²²Ne in the d5/2–s1/2–d3/2 shell model with pairing and quadrupole forces

²²Ne is modelled as two protons and four neutrons outside an inert ¹⁶O core, in the finite basis of the orbits 0d5/2, 1s1/2 and 0d3/2 at ε = 0, 0.9 and 5.1 MeV. They interact only through isovector pairing of time-reversed states, with G = 0.8 MeV (so that a J = 0 pair in one orbit gains (j + ½)G), and the force −0.4 MeV·(r₁r₂/b²)² P₂(cos θ₁₂) between distinct nucleons, for oscillator orbitals of length b. Bound the ground-state energy E, the lowest of 4,206 levels.

Bounds are rounded outwards (lower ones down, upper ones up). Gaps come from the printed numbers, and each set of other percentages is rounded to sum to 100%, counting any unlisted rest.

Diagonal elements of the interaction V, in MeV:
d5/2–d5/2, J = 0…5: −3.52, −0.74, −0.11, 0.46, 0.56, −0.40
d5/2–s1/2, J = 2, 3: 0.16, −0.80 (T = 0) and −0.16, 0.80 (T = 1)
d5/2–d3/2, J = 1…4: −0.87, 0.30, 0.43, −0.40 (T = 0) and −0.70, −0.08, 0.80, −0.16 (T = 1)
s1/2–s1/2, J = 0, 1: −0.80, 0
s1/2–d3/2, J = 1, 2: −0.80, −0.16 (T = 0) and 0.80, 0.16 (T = 1)
d3/2–d3/2, J = 0…3: −2.58, −0.20, 0.59, −0.20
Between J = 0 pairs in d5/2, s1/2, d3/2, V ≈ [−3.52, −2.77, −2.30; −2.77, −0.80, −2.26; −2.30, −2.26, −2.58].

Average over all determinants of protons (d5/2)², neutrons (d5/2)⁴. Pair counts times means of the unrounded V, isospin 0 then 1, are (14/3)·(−0.160) + (31/3)·0.064 for d5/2–d5/2. With Σε = 0, this centroid gives E ≤ −0.08.

H is the sum over 15 pairs of V + (ε₁ + ε₂)/5, whose lowest eigenvalues, with their (J, T), are at least −6.750 (0, 1), −2.070 (1, 0), −1.621 (3, 0) and −1.364 (2, 1). So E ≥ 15·(−6.750) ≥ −101.25. By Yang's bound one pair state holds at most 6·20/(2·24) = 5/2 pairs, so filling the multiplets gives E ≥ (15/2)·(−6.750) + (15/2)·(−2.070) ≥ −66.15.

Minimizing ⟨H⟩ over two-body density matrices that obey necessary conditions gives a lower bound. Coupled to good angular momentum, the matrix has 63 entries, with ⟨T²⟩ ≥ 2. D, Q and G require ⟨O†O⟩ ≥ 0 for O = aa, a†a† and a†a, and T1 and T2 require ⟨O†O + OO†⟩ ≥ 0 for a†a†a† and a†a†a, in blocks labelled by the rank and isospin of O. Where a row's optimum clearly violates a block not yet imposed, one is named. The last row gives up isospin averaging, to fix exactly Z = 2 valence protons.
conditions | blocks, largest size | E ≥ | gap | violated eigenvalue | time
D | 10, 5 | −101.25 | 507% | G(1, 0): −1.4 | 10 ms
DQ | 20, 5 | −101.25 | 507% | G(1, 0): −1.4 | 20 ms
DG | 22, 8 | −23.16 | 38% | T2(3/2, 1/2): −0.096 | 40 ms
DQG | 32, 8 | −23.16 | 38% | T2(3/2, 1/2): −0.096 | 40 ms
+T1 | 45, 22 | −23.16 | 38% | T2(3/2, 1/2): −0.096 | 0.1 s
+T2 | 60, 66 | −18.54 | 11% | – | 0.6 s
+sharp Z | 64, 130 | −17.62 | 5.2% | – | 14 s
From above, Hartree–Fock (50 ms) gives −9.85 and diagonalization (4,206 states, 60 ms) gives −16.75. So −17.62 ≤ E ≤ −16.75 MeV, with the lower bound from the +sharp Z row, whose own certificate isn't printed. Gaps to that upper bound are shares of 16.67 MeV, the trial state's gain below the centroid.

In the trial state, the DQG certificate's squares make up its gap of 6.41 MeV (G 54%, D 46%). Of its 12 G blocks, these matter most. Listed, from unrounded values, are the lowest eigenvalue at the DQ optimum, the MeV lost if the block is dropped, its squares' value in the trial state, and the main transitions in its leading square.
block | eigenvalue | loss | value | transitions
(1, 0) | −1.44 | 7.5 | 0.43 | 43% d3/2→d3/2, 42% d5/2→d5/2, 12% d3/2→d5/2
(3, 0) | −1.26 | 2.6 | 0.70 | 38% d5/2→d5/2, 18% d5/2→s1/2, 17% d3/2→d5/2
(2, 0) | −1.26 | 0.94 | 0.69 | 73% d3/2→d5/2, 12% d5/2→d3/2, 9% d3/2→s1/2
(1, 1) | −0.24 | 0.74 | 1.24 | 54% d3/2→d5/2, 21% s1/2→s1/2, 13% d5/2→d5/2
(5, 0) | −1.11 | 0.43 | 0.31 | 100% d5/2→d5/2
(4, 0) | −0.82 | 0.041 | 0.09 | 81% d3/2→d5/2, 19% d5/2→d3/2

The orbits' occupations (uncertified), and the number of pairs in the fullest J = 0 isotriplet, with I the total spin:
optimum | d5/2 | s1/2 | d3/2 | pairs | ⟨I²⟩
DQ | 3.32 | 1.44 | 1.24 | 15.00 | −139.2
DQG | 3.91 | 1.34 | 0.75 | 2.82 | 0.0
+T1 | 3.91 | 1.34 | 0.75 | 2.82 | 0.0
+T2 | 4.31 | 1.07 | 0.62 | 2.30 | 0.5
Hartree–Fock | 4.52 | 1.14 | 0.35 | 0.90 | 16.1
diagonalization | 4.29 | 1.20 | 0.51 | 2.30 | 0

Neighbouring nuclei, with the same H, have these two lower bounds and upper bound:
nucleus | DQG | +T2, proton number fixed exactly | E ≤
²⁰Ne | −17.34 | −15.08 | −14.62
²¹Ne | −20.74 | −17.04 | −12.80
²²Ne | −23.16 | −17.62 | −16.75
²³Ne | −24.61 | −16.79 | −12.06
²⁴Ne | −24.87 | −14.62 | −13.43
Removing a neutron from ²²Ne changes E by −0.29 to 4.82 MeV. E(²¹Ne) + E(²³Ne) − 2E(²²Ne) is between −0.33 and 10.38, which leaves its sign open.